Ground-state bootstrap of four planar rotors with gear-like coupling

The angles φⱼ have period 2π, and nⱼ = −i ∂/∂φⱼ has no cut-off. H = n₁² + n₂² + n₃² + 0.5n₄² + V, with
  V = −3 cos(φ₁ + φ₃) − 3 cos(φ₂ + φ₃) − 3 cos(φ₂ + φ₄) − 3 cos(2φ₁ + φ₄).
Bound the ground energy E₀ on both sides.

Bounds are rounded outwards (lower ones down, upper ones up). Gaps and growth factors come from the printed numbers.

The ground state is invariant under (φ₁, φ₂, φ₃, φ₄) → (−φ₁, −φ₂, −φ₃, −φ₄). For an angle θ, write i[H, θ] = 2κm with [θ, m] = i, and V′ = i[m, V]. The stationarity of m sin tθ is the recursion 2κt⟨m cos tθ m⟩ = ⟨V′ sin tθ⟩ − ½κt³⟨cos tθ⟩. For instance, at t = 1:
  θ = 2φ₁ + φ₄: κ = 4.5, m = (4n₁ + n₄)/9, V′ = (4 sin(φ₁ + φ₃) + sin(φ₂ + φ₄) + 9 sin(2φ₁ + φ₄))/3
    ⟨m cos θ m⟩ = (18 − 27⟨cos(2φ₁ + φ₄)⟩ + 2⟨cos(2φ₁ − φ₂)⟩ + 8⟨cos(φ₁ − φ₃ + φ₄)⟩ − 8⟨cos(3φ₁ + φ₃ + φ₄)⟩ − 2⟨cos(2φ₁ + φ₂ + 2φ₄)⟩ − 18⟨cos(4φ₁ + 2φ₄)⟩)/108
  θ = φ₁ + φ₃: κ = 2, m = 0.5n₁ + 0.5n₃, V′ = 3 sin(φ₁ + φ₃) + 1.5 sin(φ₂ + φ₃) + 3 sin(2φ₁ + φ₄)
    ⟨m cos θ m⟩ = (6 − 4⟨cos(φ₁ + φ₃)⟩ + 3⟨cos(φ₁ − φ₂)⟩ + 6⟨cos(φ₁ − φ₃ + φ₄)⟩ − 6⟨cos(2φ₁ + 2φ₃)⟩ − 3⟨cos(φ₁ + φ₂ + 2φ₃)⟩ − 6⟨cos(3φ₁ + φ₃ + φ₄)⟩)/16
  θ = φ₂ + φ₃: κ = 2, m = 0.5n₂ + 0.5n₃, V′ = 1.5 sin(φ₁ + φ₃) + 3 sin(φ₂ + φ₃) + 1.5 sin(φ₂ + φ₄)
    ⟨m cos θ m⟩ = (6 + 3⟨cos(φ₁ − φ₂)⟩ − 4⟨cos(φ₂ + φ₃)⟩ + 3⟨cos(φ₃ − φ₄)⟩ − 3⟨cos(φ₁ + φ₂ + 2φ₃)⟩ − 6⟨cos(2φ₂ + 2φ₃)⟩ − 3⟨cos(2φ₂ + φ₃ + φ₄)⟩)/16

For a real periodic F, H is the local energy ε = (H exp F)/exp F plus a positive form in the operators ∂ⱼ − ∂ⱼF. Take
  F = 0.5 cos(φ₁ + φ₃) + 0.6 cos(φ₂ + φ₃) + 0.7 cos(φ₂ + φ₄) + 0.4 cos(2φ₁ + φ₄)
  ∂₁F = −0.5 sin(φ₁ + φ₃) − 0.8 sin(2φ₁ + φ₄)
  ∂₂F = −0.6 sin(φ₂ + φ₃) − 0.7 sin(φ₂ + φ₄)
  ∂₃F = −0.5 sin(φ₁ + φ₃) − 0.6 sin(φ₂ + φ₃)
  ∂₄F = −0.7 sin(φ₂ + φ₄) − 0.4 sin(2φ₁ + φ₄)
  ε = −1.3375 − 2 cos(φ₁ + φ₃) − 0.3 cos(φ₁ − φ₂) − 1.8 cos(φ₂ + φ₃) − 1.95 cos(φ₂ + φ₄) − 0.42 cos(φ₃ − φ₄) − 1.2 cos(2φ₁ + φ₄) − 0.14 cos(2φ₁ − φ₂) − 0.4 cos(φ₁ − φ₃ + φ₄) + 0.25 cos(2φ₁ + 2φ₃) + 0.3 cos(φ₁ + φ₂ + 2φ₃) + 0.36 cos(2φ₂ + 2φ₃) + 0.42 cos(2φ₂ + φ₃ + φ₄) + 0.3675 cos(2φ₂ + 2φ₄) + 0.4 cos(3φ₁ + φ₃ + φ₄) + 0.14 cos(2φ₁ + φ₂ + 2φ₄) + 0.36 cos(4φ₁ + 2φ₄)
A sum of squares proves ε ≥ −7.6, so E₀ ≥ −7.6.

At level L, an operator O combines products of up to L of V's exponentials, and of up to L − 1 with one nⱼ. Every state has ⟨O†O⟩ ≥ 0, and the ground state is stationary and has ⟨O†[H, O]⟩ ≥ 0 too. The least and greatest ⟨H⟩ that they allow bound E₀, by exactly checked semidefinite duals. The gap is from the lower bound to the best trial energy, relative to the energy gained from V, −E₀ ≈ 5.92.

L | operators | lower, from ⟨O†O⟩ alone | lower | upper | gap | seconds
1 | 13 | −6.75 | −6.54 | none | 0.11 | 0.09
2 | 77 | −6.006 | −5.957 | 24.16 | 0.0071 | 29

Trial states give E₀ ≤ −5.25 (a product state) and E₀ ≤ −5.915 (all |nⱼ| ≤ 6). With constraints left out at level 2:

restriction | lower | distance from the best trial energy grows by
only multiples of one term's angle | −5.978 | ×1.5
no new operator uses φ₂ + φ₃ | −6.04 | ×3.0
no new operator uses φ₂ + φ₄ | −6.04 | ×3.0

The constraints bound other means too. The last two columns are uncertified.

mean of | certified at level 2, with ⟨H⟩ ≤ the trial energy | an optimum of ⟨O†O⟩ ≥ 0 at level 1 | product state
cos(φ₁ + φ₃) | [0.737, 0.773] | 0.76 | 0.75
cos(2φ₁ + φ₄) | [0.560, 0.613] | 0.62 | 0.55
cos(φ₂ + φ₃) | [0.726, 0.757] | 0.75 | 0.71
cos(φ₂ + φ₄) | [0.752, 0.782] | 0.78 | 0.74

Second-order perturbation theory gives −8.50, which is provably too low.